Diffusion coefficient of an exclusion process with longer or concerted jumps

Each site of an infinite chain is empty (0) or holds a particle (1). Strings of adjacent sites change at these rates:
0100 ⇌ 0010: 4 both ways
0101 ⇌ 0011: 1 both ways
1100 ⇌ 1010: 1 both ways
1010 ⇌ 0101: 1/2 both ways
110 ⇌ 011: 1 both ways
In equilibrium the sites are independent, and 0, 1 have probabilities 1/2, 1/2. Particles are conserved, so there is no gap: if nothing else is conserved, hydrodynamics predicts that a wave of small wave number k relaxes at the rate Dk². Bound the Green–Kubo coefficient D.

Bounds are rounded outwards (lower ones down, upper ones up). Percentages come from the printed bounds, and the one after “at least” is rounded down.

The density is 1/2, and the particle number's variance per site is χ = 1/4. By the Varadhan–Spohn formula, Dχ is the infimum of ΣPc(d + δG)². The sum is over the forward moves, of probability P, rate c and particle displacement d, and δG is the change in any weighted count G of local patterns. G = 0 gives Dχ ≤ (1/16)(4) + (1/16) + (1/16) + (1/16)(1/2)(4) + (1/8)(4) = 1, so D ≤ 4.

Upper bounds. Let N count a pattern, with * for any site. Scaling one count optimally removes b²/A, where b = ΣPc·d·δG and A = ΣPc·δG². For G = N(1*11) − N(11*1), the flux Pc splits by (d, δG) as (1, −1): 9/128, (1, 0): 3/16, (1, 1): 13/128, (1, 2): 1/64, (2, −2): 1/512, (2, −1): 3/128, (2, 0): 47/512, (2, 1): 9/256, (2, 2): 1/256. The distinct gains from a pattern of up to 4 sites that contains no 0, alone or less its mirror image:
G | b | A | D ≤
N(1*11) | 3/64 | 13/64 | 3.957
N(1*11) − N(11*1) | 3/32 | 81/256 | 3.889

Lower bounds. Take other reversible rates a, of either sign, on the same moves, such that forward minus backward rates in a window equal h(window less its last site) − h(window less its first). Then ΣPa·δG = 0 for every G, and Cauchy–Schwarz gives Dχ ≥ (ΣPad)²/Σ(Pa²/c).
With each rule padded to 4 sites (an odd extra site goes on the right), take a = 9 for 0100→0010, 6 for 0101→0011, 6 for 1100→1010, 3 for 1010→0101, 8 for 1100→0110, 8 for 1101→0111. Then h = 9[*1*] − 3[*11] + 6[1*1] + 5[11*] − 3[111], where brackets test a pattern. So Dχ ≥ (59/16)²/(953/64), and D ≥ 3.652.
With each rule padded to 6 sites (an odd extra site goes on the right), take a = 19 for 001000→000100, 16 for 001001→000101, 16 for 101000→100100, 13 for 101001→100101, 8 for 001010→000110, 10 for 001011→000111, 5 for 101010→100110, 7 for 101011→100111, 8 for 011000→010100, 5 for 011001→010101, 10 for 111000→110100, 7 for 111001→110101, 5 for 010100→001010, 5 for 010101→001011, 5 for 110100→101010, 5 for 110101→101011, 14 for 011000→001100, 14 for 011001→001101, 11 for 011010→001110, 11 for 011011→001111, 11 for 111000→101100, 11 for 111001→101101, 10 for 111010→101110, 10 for 111011→101111. Then h = 19[**1**] − 3[**1*1] − 11[**11*] + 5[**111] + 3[*1**1] + 13[*1*1*] − 5[*1*11] + 3[*11**] − 3[*111*] + 3[1**1*] − 3[1*1**] + 3[1*11*] − 2[1*111] − 5[11*1*] + 2[11*11] + 2[111**]. So Dχ ≥ (87/16)²/(4025/128), and D ≥ 3.760.

Optimizing over all patterns, or all such rates, within a window:
sites | independent choices of a | D ≥ | D ≤ | seconds
2 | – | – | 4.000 | <0.01
3 | – | – | 4.000 | <0.01
4 | 3 | 3.653 | 3.889 | 0.01
5 | – | – | 3.873 | 0.03
6 | 8 | 3.763 | 3.8678 | 0.09
7 | – | – | 3.8663 | 0.4
8 | 26 | 3.838 | 3.8658 | 2
10 | 96 | 3.8578 | – | 1

So 3.8578 ≤ D ≤ 3.8658, a width of 0.21% of the upper bound. The uncorrelated estimate G = 0 is too high by at least 3.4%. With the same rates at other densities (a on 8 sites, G on 7):
density | bound from G = 0 | D ≥ | D ≤
1/10 | 4.000 | 3.969 | 3.977
1/4 | 4.000 | 3.885 | 3.910
3/4 | 4.000 | 3.928 | 3.938
9/10 | 4.000 | 3.985 | 3.988